First hole band in a continuum model of MoTe₂/WSe₂ at 3°

Take a moiré period of 4.0 nm and a mass of 0.6 mₑ, rounded so that a wave p = (h, j), in reciprocal vectors 60° apart, costs 209|p|² = 209(h² + hj + j²) meV. Summing over g = (1, 0), (−1, 1), (0, −1), and with illustrative couplings, one valley's holes see −30 Σ cos(g·r + 140°). K is (1/3, 1/3). With bands E₁(k) ≤ E₂(k) ≤ …, bound the first one's width W and the gap Δ = min E₂ − max E₁.

Bounds not marked as approximate are rounded outwards (lower ones down, upper ones up), scaled squared distances up and margins down. Percentages and bounds on W and Δ come from the printed numbers.

The potential is at least −84.6, so H ≥ 209|p|² − 84.6. Using that on the waves beyond a cutoff, in the Schur complement, gives a lower matrix to set against Ritz's. At Γ and ±K, combine each wave with its turns by 120°, which takes (1, 0) to (−1, 1), and by 240°, weighted by 1, ωᵐ and ω²ᵐ, with ω = exp(2πi/3). H conserves this rotation index m, and the waves with |p|² ≤ 1/3 give these small matrices:

k | m | diagonal entry | lowest level ≤ | with more waves
Γ | 0 | 0 | 0 | [−6.9, −6.8]
Γ | 1 | – | – | [192.2, 192.3]
Γ | 2 | – | – | [192.2, 192.3]
K | 0 | 209/3 − 30 cos 140° ≈ 92.65 | 92.7 | [88.7, 88.8]
K | 1 | 209/3 − 30 cos 260° ≈ 74.88 | 74.9 | [73.5, 73.6]
K | 2 | 209/3 − 30 cos 20° ≈ 41.48 | 41.5 | [36.9, 37.0]

Time reversal gives −K the levels of K, with m = 1 and 2 exchanged. In the whole zone |k| ≤ 1/√3, and one lower matrix serves for all levels below 184 if the omitted waves lie higher:

waves | omitted waves at least | upper − lower for E₁ and E₂ at the corners
13 | 209(√4 − 1/√3)² − 84.6 ≈ 338 | up to about 1.7
19 | 209(√7 − 1/√3)² − 84.6 ≈ 810 | up to about 0.0076

The symmetry k → −k, the rotations and a mirror with complex conjugation leave 1/12 of the zone, a triangle with corners Γ = (0, 0), M = (1/2, 0) and K = (1/3, 1/3). Cut it into cells, and let μ ≤ E₁ be the lower matrix's least eigenvalue. For any point c, μ − 209|k − c|² is concave in k, so its least value at the corners bounds the whole cell. With rounded entries, four triangles give E₁ ≥ −7.1:

corners | μ there | c | 209 × squared distance to c | least difference
Γ, (1/4, 0), (1/12, 1/12) | −6.9, 5.0, −2.9 | (0.01, 0) | 0.1, 12.1, 3.9 | −7.1
(1/12, 1/12), (1/4, 0), (1/6, 1/6) | −2.9, 5.0, 8.8 | (1/12, 1/12) | 0, 4.4, 4.4 | −2.9
(1/6, 1/6), M, K | 8.8, 29.1, 36.9 | (1/6, 1/6) | 0, 17.5, 17.5 | 8.8
(1/4, 0), M, (1/6, 1/6) | 5.0, 29.1, 8.8 | (0.24, 0.01) | 0.1, 13.7, 3.9 | 4.9

From above, freeze each cell's lowest state at its centre. Its energy is convex in k, so the corners prove E₁ ≤ 46.0:

corners | frozen state's energy there
Γ, M, (1/6, 1/6) | −5.0, 41.4, 9.2
(1/6, 1/6), (1/3, 1/12), (1/4, 1/4) | 9.6, 20.1, 27.2
(1/4, 1/4), (1/3, 1/12), K | 26.9, 22.2, 46.0
(1/3, 1/12), M, K | 24.1, 31.9, 45.0

E₂ is bounded from below like E₁, after adding to the lower matrix a large multiple of the projector on the centre's lowest state, which has rank one. Conversely, E₁ ≤ −6.879 at Γ, E₁ ≥ 36.954 at K and E₂ ≤ 63.403 at M, so Δ ≤ 26.449 and W ≥ 43.833. The slack is the distance to that, as a share of it. Now bisect the worst cell repeatedly, each half keeping its parent's bound if that is better. Here the corner values and distances aren't rounded.

triangles, at most | min E₁ ≥ | max E₁ ≤ | min E₂ ≥ | W ≤ | slack | time
4 | −7.0 | 46.0 | 55.7 | 53.0 | 21% | 73 ms
16 | −6.91 | 37.59 | 63.26 | 44.50 | 1.5% | 0.2 s
64 | −6.906 | 36.960 | 63.398 | 43.866 | 0.075% | 0.8 s

So 43.833 ≤ W ≤ 43.866 and 26.438 ≤ Δ ≤ 26.449 meV. The band is isolated, with Δ/W ≥ 0.60, and has m = 0, 2 and 1 at Γ, K and −K.

As the amplitude varies from its 30 meV, these are the lowest state's m and the least margin by which it lies below the next:

amplitude | Γ | K | −K
2 | 0, by 207 | 2, by 2.2 | 1, by 2.2
6 | 0, by 203 | 2, by 6.8 | 1, by 6.8
20 | 0, by 193 | 2, by 23 | 1, by 23
60 | 0, by 193 | 2, by 77 | 1, by 77